Classical Heisenberg spins on the simple cubic lattice, with J₁, J₃, J₄ and J₅

The infinite simple cubic lattice consists of the integer points (x, y, z), with metric R² = x² + y² + z². Each site has a classical unit vector S in three dimensions, and H = Σ J Sᵢ·Sⱼ, counting each pair once, with couplings labelled by symmetry class.

class | R² | example | pairs per site
1 | 1 | (0,0,0) to (1,0,0) | 3
3 | 3 | (0,0,0) to (1,1,1) | 4
4 | 4 | (0,0,0) to (2,0,0) | 3
5 | 5 | (0,0,0) to (2,1,0) | 12

Bound the ground-state energy per site, E₀, for (J₁, J₃, J₄, J₅) = (8, 3, 2, −2), (−6, 1, 2, −1), (6, −4, 1, −4) and (6, 2, −4, −3).

Decimal bounds are rounded outwards (lower ones down, upper ones up). The field that saturates the spins is rounded up, and gaps come from the printed bounds.

The Luttinger–Tisza method relaxes |S| = 1 on every site to ⟨|S|²⟩ = 1 on average. The energy is then a quadratic form in Fourier modes, so E₀ ≥ min λ(k), where λ is Λ = ½ Σ J e^(ik·r), summed over the separations r. Here k·r = ux + vy + wz.
Λ = J₁(cos u + cos v + cos w) + 4J₃ cos u cos v cos w + J₄(cos 2u + cos 2v + cos 2w) + 2J₅(cos 2u cos v + cos 2u cos w + cos u cos 2v + cos u cos 2w + cos 2v cos w + cos v cos 2w)

Symmetric points of the zone give:
k₁ = (0°, 0°, 0°): 3J₁ + 4J₃ + 3J₄ + 12J₅
k₂ = (180°, 0°, 0°): J₁ − 4J₃ + 3J₄ + 4J₅
k₃ = (180°, 180°, 0°): 4J₃ + 3J₄ − J₁ − 4J₅
k₄ = (180°, 180°, 180°): 3J₄ − 3J₁ − 4J₃ − 12J₅

For (8, 3, 2, −2), in terms of each class's mean C = ⟨Sᵢ·Sⱼ⟩, the energy per site is E = 24C₁ + 12C₃ + 6C₄ − 24C₅ ≥ −66. A squared sum of the spins a, b, c, … of a cluster is never negative, and averaging it over the cluster's symmetry images constrains these means. Brackets give the classes of its pairs. Elaborate squares can do better than simple ones, but are listed only where they match the best bound from λ.
On the straight row a (0,0,0), b (1,0,0), c (2,0,0) [ab, bc in class 1; ac in 4], L₁ = ⟨|a + b + c|²⟩ = 3 + 4C₁ + 2C₄ ≥ 0.
On the 5-site cluster a (2,0,0), b (0,1,0), c (1,1,0), d (0,0,1), e (1,0,1) [bc, de in 1; ac, ae, bd, ce in a further class 2, with R² = 2; be, cd in 3; ab, ad in 5], L₂ = ⟨|b + c + d + e − a|²⟩ = 5 + 4C₁ + 4C₃ − 4C₅ ≥ 0.
On a (0,0,0), b (1,0,0), c (2,1,0), d (2,0,1), e (0,1,1) [ab in 1; ae, bc, bd, cd in 2; be in 3; ac, ad, ce, de in 5], L₃ = ⟨|a + b − c − d + e|²⟩ = 5 + 2C₁ + 2C₃ − 8C₅ ≥ 0. So E + 29 = 3L₁ + 2L₂ + 2L₃ ≥ 0.
In floating point, λ = 18, −6, 18, −6 at the symmetric points. A numerical search suggests the line k = (q, q, q). Along it, with t = cos q, λ = −36t³ + 12t² + 48t − 6, which is least at t = −0.5648. The least found is −22.7963, at k = (124.4°, 124.4°, 124.4°). A grid of N steps along each reciprocal period misses at most B(2π/N)²/8, where B sums bounds on Λ's second derivatives in those phases. With B = 204, the grids N = 8, 64, 8192 (refined only where needed, in interval arithmetic) have the least λ = −21.2132, −22.7901, −22.79627, and so prove E₀ ≥ −37.0, −23.04, −22.7963, in 0.3 s.
Coplanar spins at azimuth k·r on the site at r, with k = (124.4°, 124.4°, 124.4°), all at polar angle 90° (as whenever none is given), have C = (−0.564967, −0.180331, −0.361625, 0.204306) and E ≤ −22.7962. So −22.7963 ≤ E₀ ≤ −22.7962. Relative to the size of the upper bound, the gaps were 190% (bonds), 27% (squares) and 0.00044% (Luttinger–Tisza, all from the grid and rounding). The lower bound used only ⟨|S|²⟩ = 1, so it holds for every mode. The uniform mode has eigenvalue 18, so at magnetization M, E ≥ −22.7963 + 40.7963M², and a field h ≥ 81.60, which adds −hM, saturates the spins.

For (−6, 1, 2, −1), E = −18C₁ + 4C₃ + 6C₄ − 12C₅ ≥ −40.
On a (−1,0,0), b (0,0,0), c (1,0,0), d (0,2,0) [ab, bc in 1; ac, bd in 4; ad, cd in 5], ⟨|b + d − a − c|²⟩ = 4 − 4C₁ + 4C₄ − 4C₅, so L₄ = 1 − C₁ + C₄ − C₅ ≥ 0.
On the tetrahedron a (0,0,0), b (1,0,0), c (0,1,0), d (1,1,1) [ab, ac in 1; bc, bd, cd in 2; ad in 3], ⟨|3a − 2b − 2c + d|²⟩ = 18 − 24C₁ + 6C₃, so L₅ = 3 − 4C₁ + C₃ ≥ 0.
On the tetrahedron a (−1,−1,0), b (1,0,0), c (0,1,0), d (0,0,1) [bc, bd, cd in 2; ad in 3; ab, ac in 5], ⟨|2b + 2c − 3a − d|²⟩ = 18 + 6C₃ − 24C₅, so L₆ = 3 + C₃ − 4C₅ ≥ 0. So E + 20 = 6L₄ + 3L₅ + L₆ + 2(1 − C₅) ≥ 0.
Here λ = −20, −8, 20, 32 at the symmetric points. The least found is −20, at k₁.
Collinear spins with k = (0°, 0°, 0°) have C = (1, 1, 1, 1) and E = −20. So E₀ = −20. The gaps were 100% (bonds) and 0 (squares).

For (6, −4, 1, −4), E = 18C₁ − 16C₃ + 3C₄ − 48C₅ ≥ −85.
On the tetrahedron a (−1,0,0), b (1,0,0), c (0,−1,1), d (0,1,1) [ac, ad, bc, bd in 3; ab, cd in 4], ⟨|c + d − a − b|²⟩ = 4 − 8C₃ + 4C₄, so L₇ = 1 − 2C₃ + C₄ ≥ 0.
On a (0,−1,0), b (1,0,0), c (2,0,0), d (1,1,0), e (0,0,1) [bc, bd in 1; ab, ae, be, cd in 2; de in 3; ac, ad, ce in 5], ⟨|b + c + d − 2a − e|²⟩ = 8 + 4C₁ − 2C₃ − 10C₅, so L₈ = 4 + 2C₁ − C₃ − 5C₅ ≥ 0. So E + 43 = 3L₇ + 9L₈ + (1 − C₃) + 3(1 − C₅) ≥ 0.
Here λ = −43, 9, −3, 49 at the symmetric points. The least found is −43, at k₁.
Collinear spins with k = (0°, 0°, 0°) have C = (1, 1, 1, 1) and E = −43. So E₀ = −43. The gaps were 98% (bonds) and 0 (squares).

For (6, 2, −4, −3), E = 18C₁ + 8C₃ − 12C₄ − 36C₅ ≥ −74.
On the rectangle a (0,0,0), b (2,0,0), c (0,1,0), d (2,1,0) [ac, bd in 1; ab, cd in 4; ad, bc in 5], ⟨|a − b + c − d|²⟩ = 4 + 4C₁ − 4C₄ − 4C₅, so L₉ = 1 + C₁ − C₄ − C₅ ≥ 0.
On a (1,0,−1), b (0,−1,0), c (0,0,0), d (2,0,0), e (0,1,0), f (1,0,1) [bc, ce in 1; ac, ad, cf, df in 2; ab, ae, bf, ef in 3; af, be, cd in 4; bd, de in 5], ⟨|a + b + c − d + e + f|²⟩ = 6 + 4C₁ + 8C₃ + 2C₄ − 4C₅, so L₁₀ = 3 + 2C₁ + 4C₃ + C₄ − 2C₅ ≥ 0.
On the tetrahedron a (0,0,0), b (1,2,0), c (2,0,1), d (0,1,2) [ab, ac, ad in 5; bc, bd, cd in a further class 6, with R² = 6], ⟨|b + c + d − a|²⟩ = 4 − 6C₅ + 6C₆, so 2 − 3C₅ + 3C₆ ≥ 0. On a (0,0,0), b (1,0,0), c (1,1,0), d (2,1,0), e (2,0,1), f (0,1,1) [ab, bc, cd in 1; ac, af, bd, be, cf, de in 2; bf, ce in 3; ad, ae, df, ef in 5], ⟨|c + d + 2e − a − b − 2f|²⟩ = 12 + 2C₁ + 8C₃ − 18C₅ − 4C₂, so 6 + C₁ + 4C₃ − 9C₅ − 2C₂ ≥ 0. On a (0,0,0), b (2,0,0), c (0,1,0), d (2,1,0), e (0,0,1), f (2,0,1) [ac, ae, bd, bf in 1; ce, df in 2; ab, cd, ef in 4; ad, af, bc, be in 5; cf, de in 6], ⟨|2a − 2b + c − d + e − f|²⟩ = 12 + 16C₁ − 12C₄ − 16C₅ + 4C₂ − 4C₆, so 3 + 4C₁ − 3C₄ − 4C₅ + C₂ − C₆ ≥ 0. Adding these three with weights 2, 3 and 6 cancels C₂ and C₆ and leaves L₁₁ = 40 + 27C₁ + 12C₃ − 18C₄ − 57C₅ ≥ 0. So E + 26 = (7/5)L₉ + (1/5)L₁₀ + (3/5)L₁₁ ≥ 0.
Here λ = −22, −26, 2, −2 at the symmetric points. The least found is −26, at k₂.
Collinear spins with k = (180°, 0°, 0°) have C = (1/3, −1, 1, 1/3) and E = −26. So E₀ = −26. The gaps were 185% (bonds) and 0 (squares).